Weighted clusters for the spin-1/2 Heisenberg model in a field on the frustrated bilayer honeycomb lattice, J = (1, 1, 1), h = 2.5

Spins 1/2 sit on the infinite frustrated bilayer honeycomb lattice. Its 2D cell has four sites (A1 to A4), and A4(−1,0) is A4 shifted by (−1,0) cells. Each cell's 14 bonds form three symmetry classes:
class 1, J₁ = 1: A1–A4, A1–A4(−1,0), A1–A4(0,−1), A2–A3, A2–A3(1,0), A2–A3(0,1) (in a layer, making separate nets)
class 2, J₂ = 1: A1–A3, A2–A4 (rungs, making dimers)
class 3, J₃ = 1: A1–A2, A1–A2(−1,0), A1–A2(0,−1), A3–A4, A3–A4(−1,0), A3–A4(0,−1) (diagonals between the layers, making separate nets)
H = Σ J Sᵢ·Sⱼ − h Σ Sᶻᵢ counts each bond once, with h = 2.5 and ħ = 1. Bound the ground-state energy per site, e.

Bounds are rounded outwards (lower ones down, upper ones up), and a tiny safety margin can shift even round values. Unless stated otherwise, gaps and percentages come from the printed numbers.

Let c₁, c₂, c₃ be the means of ⟨S·S⟩ over each class and m that of ⟨Sᶻ⟩ over the sites. Then e = 1.5 c₁ + 0.5 c₂ + 1.5 c₃ − 2.5 m. Let each bond take the field (5/14)|J| from each end. One bond splits by its total Sᶻ, with levels −0.75, 0.25, −3/28, 17/28. Term by term, e ≥ −(7/2) × 0.75 = −2.6250.

Any state bounds e from above. These repeat a unit along the given cell vectors, perhaps with commuting or disjoint gates on top, so that interval arithmetic can evaluate them on the infinite lattice.
optimized unit | repeated by | e ≤
four unentangled spins | (1,0) (0,1) | −0.8854
four spins with 14 commuting gates exp(−iθSᶻSᶻ), one a bond, in local axes | (1,0) (0,1) | −0.9770
one 16-site cluster | (2,0) (0,2) | −0.9559
one 12-site cluster joined by three 4-site gates | (1,1) (1,−2) | −0.9920

For Anderson's cluster bound, spread one cell's total couplings, 6 for c₁, 2 for c₂, 6 for c₃ and −10 for m, over the matching terms in a cluster, to make an operator W. Averaged over its symmetry copies, ⟨W⟩ = 4e in the ground state, so e ≥ λ/4 for its lowest eigenvalue λ. The weights can be tuned, and other terms added with weights that cancel over equivalent places, since neither changes that average. These are six of 45 clusters tried with tuned weights, each the best trade-off of bound and simplicity in its size range, except V, picked as a weaker contrast:
I, A1 with four of its seven neighbours: A1, A3, A4, A4(−1,0), A4(0,−1)
II, A1 with six of its seven neighbours: A1, A4, A4(−1,0), A4(0,−1), A2, A2(−1,0), A2(0,−1)
III, a class-2 bond with its six neighbours: A1, A3, A2, A4, A2(−1,0), A2(0,−1), A4(−1,0), A4(0,−1)
IV, a tetrahedron with its eight neighbours: A1, A2, A3, A4, A1(1,0), A1(0,1), A2(−1,0), A2(0,−1), A3(1,0), A3(0,1), A4(−1,0), A4(0,−1)
V, a class-3 bond with six of its ten neighbours and four further sites: A1, A2, A3, A4, A1(1,0), A1(0,1), A2(−1,0), A2(0,−1), A1(1,−1), A1(−1,1), A2(1,−1), A2(−1,1)
VI, a tetrahedron with its eight neighbours and two further sites: A1, A2, A3, A4, A1(1,0), A1(0,1), A3(1,0), A3(0,1), A2(−1,0), A2(0,−1), A4(−1,0), A4(0,−1), A1(1,−1), A1(−1,1)

The table has certified lower bounds on e, with the number of free weights in brackets. The gap is from a row's best bound to the best trial state's energy, relative to that energy's magnitude, 0.9920.
cluster | sites | bonds by class | equal weights | tuned weights | added pair terms | added three-site terms | gap | seconds
I | 5 | 3+1+3 | −1.3751 | −1.2897 (2) | none free | none free | 30% | 0.2
II | 7 | 3+3+3 | −1.7679 | −1.0961 (2) | −1.0961 (4) | −1.0961 (13) | 10% | 0.5
III | 8 | 6+4+6 | −1.5001 | −1.0879 (2) | −1.0794 (4) | −1.0779 (8) | 8.7% | 1
IV | 12 | 10+6+10 | −1.2824 | −1.0593 (4) | −1.0421 (14) | −1.0417 (51) | 5.0% | 9
V | 12 | 6+2+12 | −1.2662 | −1.1182 (8) | −1.0917 (30) | −1.0852 (131) | 9.4% | 39
VI | 14 | 12+6+12 | −1.2070 | −1.0519 (23) | −1.0323 (101)* | not run | 4.1% | 67
A * marks a search that stopped early. On VI, tuned weights close 72% of the gap from −1.2070 and added pair terms 9.1%. The 8 sites of III beat the 12 of V by 0.0073.

Number the sites of IV from 1 to 12. Each row's terms share its weight evenly.
for | terms | equal weight | mean in a ground state of that W | tuned weight
c₁ | 1–4, 2–3 | 1.2 | −0.331 | 2.1
c₁ | 1–11, 1–12, 2–9, 2–10, 3–7, 3–8, 4–5, 4–6 | 4.8 | −0.243 | 3.9
c₂ | 1–3, 2–4 | 2/3 | 0.250 | 0.7
c₂ | 5–9, 6–10, 7–11, 8–12 | 4/3 | 0.250 | 1.3
c₃ | 1–2, 3–4 | 1.2 | −0.331 | 2.1
c₃ | 1–7, 1–8, 2–5, 2–6, 3–11, 3–12, 4–9, 4–10 | 4.8 | −0.243 | 3.9
m | 1, 2, 3, 4 | −10/3 | −0.058 | −7.3
m | 5, 6, 7, 8, 9, 10, 11, 12 | −20/3 | 0.404 | −2.7
Equal weights let m be −0.058 on site 1 but 0.404 on the equivalent site 5. Tuning gives these two terms the weights −1.8 and −0.34, and both means become 0.167 in a mixture of the tuned W's lowest states. For total Sᶻ = 0, 1, 2, 3, 4, W's lowest levels are −4.0875, −4.2080, −4.2372, −4.1438, −3.8419, and no other sector goes below the least of them. With these rounded weights, interval Cholesky factorization proves W ≥ −4.2372, so e ≥ −1.0593.

That optimum still tells apart operators that the lattice makes equivalent. Added terms equalize the sets (a), (b) and (c) in turn, each the best of up to four tried, using three of the ten further free weights.
set | added terms | mean just before its turn | weight
(a) | SˣSˣ + SʸSʸ on 1–5, 1–6, 2–7, 2–8, 3–9, 3–10, 4–11, 4–12 | 0.204 | −1.06
(a) | SˣSˣ + SʸSʸ on 5–6, 7–8, 9–10, 11–12 | 0.243 | 1.06
(b) | SˣSˣ + SʸSʸ on 1–3, 2–4 | 0.200 | −1.05
(b) | SˣSˣ + SʸSʸ on 5–9, 6–10, 7–11, 8–12 | 0.249 | 1.05
(c) | SˣSˣ + SʸSʸ on 1–9, 1–10, 2–11, 2–12, 3–5, 3–6, 4–7, 4–8 | 0.206 | −1.06
(c) | SˣSˣ + SʸSʸ on 5–10, 6–9, 7–12, 8–11 | 0.248 | 1.06
The eight earlier weights are now 1.98, 4.02, 3.65, −1.65, 1.98, 4.02, −7.5, −2.5. With this rounding, W ≥ −4.1709, so e ≥ −1.0428, a gain of 0.0165. With unrounded weights, the three steps bring 34%, 32% and 34% of the gain. The table's −1.0421 comes from a separate certificate, with all 14 free weights tuned to seven decimals.

The best lower bound is the table's entry for VI with added pair terms, whose certificate isn't printed. So −1.0323 ≤ e ≤ −0.9920, which is 0.1066 to 0.1469 below the unentangled state's −0.8854. Diagonalizing 16 sites with periods (2,−2) (1,1) gives an uncertified −1.0250.
uncertified mean | optimum of cluster VI | best trial state | difference × coefficient in e
c₁ | −0.2447 | −0.2279 | 0.0252
c₂ | 0.2500 | 0.2500 | 0.0000
c₃ | −0.2447 | −0.2279 | 0.0252
m | 0.1691 | 0.1734 | −0.0108
The last column adds up to 0.0396, which differs from cluster VI's gap of 0.0403 as its optimum's means are only approximate.

Retuning cluster IV, without added terms, at other values of h gives these bounds, beside its uncertified means:
h | e ≥ | c₁ | c₂ | c₃ | m
1 | −0.8950 | −0.32 | 0.25 | −0.32 | 0.06
1.5 | −0.9331 | −0.31 | 0.25 | −0.31 | 0.08
2 | −0.9836 | −0.29 | 0.25 | −0.29 | 0.13
3 | −1.1468 | −0.22 | 0.25 | −0.22 | 0.20
3.5 | −1.2621 | −0.17 | 0.25 | −0.17 | 0.25
4.5 | −1.5474 | −0.06 | 0.25 | −0.06 | 0.33
Used as a trial state at another h, the original ground state has energy e + (−m)(h − 2.5), which can't be below that row's bound. Since e ≤ −0.9920, h = 3.5 gives m ≤ (−1.2621 + 0.9920)/(−1) ≤ 0.271 and h = 1 gives m ≥ (−0.8950 + 0.9920)/1.5 ≥ 0.064.